Two-sided bounds on the π ionization energies of sydnone

Sydnone, C₂H₂N₂O₂, is the planar ring O–N–NH–CH–C(O), numbered 1 to 5 in that order, with O6 on C5. The ring atoms lie on a circle in the yz plane, with z pointing from its centre to O1 and numbers increasing from +z towards +y, and outside bonds are radial. It has O1–N2 = 1.35, N2–N3 = 1.29, N3–C4 = 1.34, C4–C5 = 1.45, C5–O1 = 1.41, C5–O6 = 1.20, N–H = 1.01 and C–H = 1.09 Å. Ĥ is the Coulomb Hamiltonian of 8 π electrons (36 more are frozen) in 6 orbitals: π₁² π₂² π₃² π₄² of Hartree–Fock (RHF) in cc-pVDZ, and the 2 virtual π combinations closest to the STO-3G space. Its rounded integrals define a finite-basis problem, not the continuum one. Energies are in eV, with totals counted from E(RHF) = −335.411 Eh. The Fock levels are π₁ −19.72 (32% on O1), π₂ −15.59 (38% on N3), π₃ −14.19 (41% on O6), π₄ −8.71 (42% on C4), π₅ 3.61 (35% on N2) and π₆ 8.47 (52% on C5). Percentages are uncertified weights of orbitals on atoms and, below, of vectors in excitations i → a of the RHF determinant (only the largest are listed).

ψ is the lowest of 105 ¹A′ states (in Cs). Bound the vertical ionization energies I₁ ≤ I₂ ≤ …, counted within each symmetry, to ²A″ states of C₂H₂N₂O₂⁺ in the same orbitals, with trial spaces of up to n + 1 holes and n particles (1h, 2h1p, …) and sharp floors under higher levels. Bounds are rounded outwards. Widths are taken from the printed bounds; other table entries, intermediate steps and diagnostics use unrounded values.

As exceptions, the intervals for I + ε and comparisons between bounds come from the printed numbers. In the tables, the Ritz value θ₁ is an upper bound, and so is rounded up.

A converged Temple bound fixes ψ's energy at −1.7090. Counted from there, Ritz values θ_j are upper bounds on I_j. Let W be the Gram matrix of their residuals, with W₁₁ = σ₁². Let β_m be level m + 1, rounded down after an untimed diagonalization and proved by a Cholesky factorization, so that I_(m+1) ≥ β_m. If θ_m < β_m, the eigenvalues of the m×m matrix θ_j δ_jk − W_jk/√((β_m − θ_j)(β_m − θ_k)) are lower bounds on I₁ to I_m (Lehmann; Temple for m = 1).

²A″ has 210 states, beginning with 89% π₄ hole, 40% π₄² → π₅, 54% π₃ hole and 42% π₂ hole, and β₁ = 12.17, β₂ = 12.62 and β₃ = 15.04. The bare π₄ hole has θ = 8.712 + 1.709, and 38% of its variance is from 2h1p terms; its largest part is 9.8% π₂² π₄ → π₅². At 4h3p, θ₁ = 8.279, θ₂ = 12.196, W₁₁ = 1.139, W₂₂ = 0.9975 and |W₁₂| = 0.06000. Temple gives I₁ ≥ 8.279 − 1.139/(12.17 − 8.279) ≈ 7.98. For m = 2 the diagonal is 8.279 − 1.139/4.341 = 8.02 and 12.196 − 0.9975/0.424 = 9.84, and the coupling 0.06000/√(4.341×0.424) = 0.0442, so I₁ ≥ 8.01 and I₂ ≥ 9.84.
space | size | ms | θ₁ | σ₁ | I₁ ≥ (m = 1) | I₁ ≥ (m = 2) | I₁ ≥ (m = 3) | I₂ without β₁ | I₃ without β₂
1h | 4 | 0.8 | 10.43 | 6.54 | −14.03 | – | – | ≤ 15.90 | ≤ 17.30
2h1p | 36 | 1 | 9.49 | 5.69 | −2.58 | – | −25.98 | [−5.06, 13.51] | [3.66, 14.23]
3h2p | 120 | 2 | 8.35 | 1.91 | 7.39 | −43.30 | 7.79 | [8.03, 12.47] | [10.03, 12.89]
4h3p | 190 | 3 | 8.28 | 1.07 | 7.98 | 8.01 | 8.11 | [11.81, 12.20] | [12.02, 12.67]
At 4h3p, m = 3 is 1.8 times as tight as Temple. At 3h2p, m = 2 is 54 times looser than Temple.

The best bounds, including those from β, compare with Koopmans' theorem (ε is the Fock level, as rounded) as follows, for the distinct tabulated levels enclosed to within 2 eV:
state | largest part | I | width/I | Koopmans' −ε | I + ε
1 ²A″ | 89% π₄ hole | [8.11, 8.28] | 2.1% | 8.71 | [−0.60, −0.43]
2 ²A″ | 40% π₄² → π₅ | [12.17, 12.20] | 0.25% | – | –
3 ²A″ | 54% π₃ hole | [12.62, 12.67] | 0.40% | 14.19 | [−1.57, −1.52]